Moment hierarchy for the transverse-field Ising ferromagnet on the stacked honeycomb lattice, J = (−1, −0.4), h = 3

Spins 1/2 with Pauli matrices X, Y, Z sit on the infinite stacked honeycomb lattice (identical layers directly above each other). Its 3D cell has two sites (A1, A2), and A2(−1,0,0) is A2 shifted by (−1,0,0) cells. Each cell's five bonds form two symmetry classes:
class 1, J₁ = −1: A1–A2, A1–A2(−1,0,0), A1–A2(0,−1,0) (in a layer, making sheets)
class 2, J₂ = −0.4: A1–A1(0,0,1), A2–A2(0,0,1) (between layers, making chains)
H = Σ J ZᵢZⱼ − h Σ Xᵢ counts each bond once, with h = 3. Bound the ground-state energy per site, e.

Bounds and proved ranges are rounded outwards (lower ends down, upper ends up), and a tiny safety margin can shift even round values. Gaps and percentages come from the printed numbers.

Let z₁, z₂ be the means of ⟨ZZ⟩ over each class and x that of ⟨X⟩ over the sites. Then e = −1.5 z₁ − 0.4 z₂ − 3x. A site's X term anticommutes with its half of its bonds, of norm 1.9. Their squares add, so e ≥ −√(3² + 1.9²) ≥ −3.5511.

Any state bounds e from above. These repeat a unit along the given cell vectors, perhaps with commuting or disjoint gates on top, so that interval arithmetic can evaluate them on the infinite lattice.
optimized unit | repeated by | e ≤
two unentangled spins | (1,0,0) (0,1,0) (0,0,1) | −3.0842
two spins with 5 commuting gates exp(−iθSᶻSᶻ), one a bond, in local axes | (1,0,0) (0,1,0) (0,0,1) | −3.1426
one 14-site cluster | (1,0,1) (1,−1,−2) (0,2,−1) | −3.1234
one 14-site and one 10-site cluster joined by six 4-site gates | (2,−2,−1) (1,1,0) (0,0,3) | −3.1414

The matrix ⟨P†Q⟩ over any list of operators is positive semidefinite in every state. A ground state averaged over symmetries keeps its energy, so entries can be equated under translations and 24 point operations, and many vanish or coincide by spin symmetries and time reversal. Optimizing over the remaining entries, or moments, is a semidefinite program, whose dual certificate is verified in interval arithmetic. The list is centred on A1, with 1 included, and reach is the sum of an operator's sites' distances from the centre, in bonds. For example, with A1, A2, A1(0,0,1), A2(−1,0,0) as sites 0 to 3, the matrix's real part includes
P \ Q | Z₀ | Z₁ | Z₂ | Z₃ | iY₀
Z₀ | 1 | z₁ | z₂ | z₁ | x
Z₁ | z₁ | 1 | ⟨Z₁Z₂⟩ | ⟨Z₁Z₃⟩ | 0
Z₂ | z₂ | ⟨Z₁Z₂⟩ | 1 | ⟨Z₁Z₂⟩ | 0
Z₃ | z₁ | ⟨Z₁Z₃⟩ | ⟨Z₁Z₂⟩ | 1 | 0
iY₀ | x | 0 | 0 | 0 | 1

rung | operators added (how many) | moments | e ≥ | relative gap to −3.1426 | uncertified z₁, z₂, x | seconds
1 | X, Y, Z to reach 1 (18); H's own bond strings to reach 1 (5) | 20 | −3.2660 | 3.9% | 0.41, 0.35, 0.84 | <0.1
2 | X, Y, Z to reach 3 (147); H's own bond strings to reach 3 (25) | 183 | −3.1793 | 1.2% | 0.35, 0.28, 0.85 | 0.1
3 | other Pauli strings on bonds to reach 1 (40) | 332 | −3.1665 | 0.76% | 0.30, 0.24, 0.87 | 0.2
4 | products of spins two steps apart to reach 2 (216) | 1098 | −3.1633 | 0.66% | 0.29, 0.22, 0.88 | 2
5 | X, Y, Z to reach 5 (528); H's own bond strings to reach 7 (170) | 3453 | −3.1576 | 0.48% | 0.28, 0.22, 0.88 | 32
Three-spin products live on connected triples.

Starting from rung 4's −3.1633, each group of operators is either dropped or extended by one shell, and the extensions' gains were used to choose rung 5:
operators | e ≥ if dropped | next reach (how many) | moments | e ≥ if extended
X, Y, Z | −3.1779 | 4 (297) | 1726 | −3.1592
H's own bond strings | −3.1637 | 5 (75) | 1407 | −3.1633
other Pauli strings on bonds | −3.1665 | 3 (200) | 1949 | −3.1619
products of spins two steps apart | −3.1665 | not run | – | –
three-spin products | absent | 2 (270) | 1834 | −3.1623
Dropping X, Y, Z costs most, 0.0146 or 71% of that rung's gap. Of the extensions that were run, that of X, Y, Z gains most, 0.0041 or 20% of that rung's gap.

Rung 5 raises the −3.5511 found by hand to −3.1576, with a separate certificate that isn't printed. So −3.1576 ≤ e ≤ −3.1426, which is 0.0584 to 0.0734 below the unentangled state's −3.0842. Quantum Monte Carlo on 864 sites at temperature 1/10 gives an uncertified −3.1513 ± 0.0008. Minimizing and maximizing a mean under rung 4 and e ≤ −3.1426 bounds it too.
symmetry-averaged mean | rung 5, uncertified | best trial state | proved range
z₁ | 0.284 | 0.291 | 0.143 to 0.454
z₂ | 0.216 | 0.231 | 0.038 to 0.418
x | 0.881 | 0.871 | 0.766 to 0.965
ZZ on A1–A2(0,0,1) (2 steps) | 0.182 | not run | 0.010 to 0.397
ZZ on A1–A1(1,0,0) (2 steps) | 0.188 | not run | 0.022 to 0.400
ZZ on A1–A2(1,−1,0) (3 steps) | 0.171 | not run | −0.018 to 0.399
ZZ on A1–A1(1,0,1) (3 steps) | 0.165 | not run | not run
ZZ on A1–A2(1,−1,1) (4 steps) | 0.160 | not run | not run

At other values of h, rung 4 and a state with commuting gates, its repeating unit and angles chosen afresh for each row, give these bounds, beside the rung's uncertified means:
h | e ≥ | e ≤ | relative gap | z₁ | z₂ | x | ZZ on A1–A2(0,0,1)
0 | −1.9001 | −1.8999 | 0.011% | 1.00 | 1.00 | 0.00 | 1.00
1 | −2.0328 | −2.0322 | 0.030% | 0.93 | 0.93 | 0.27 | 0.93
2 | −2.4434 | −2.4374 | 0.25% | 0.70 | 0.69 | 0.56 | 0.68
4 | −4.1080 | −4.1006 | 0.18% | 0.14 | 0.07 | 0.97 | 0.03
5 | −5.0848 | −5.0813 | 0.069% | 0.10 | 0.05 | 0.98 | 0.01
7 | −7.0599 | −7.0586 | 0.018% | 0.07 | 0.03 | 0.99 | 0.01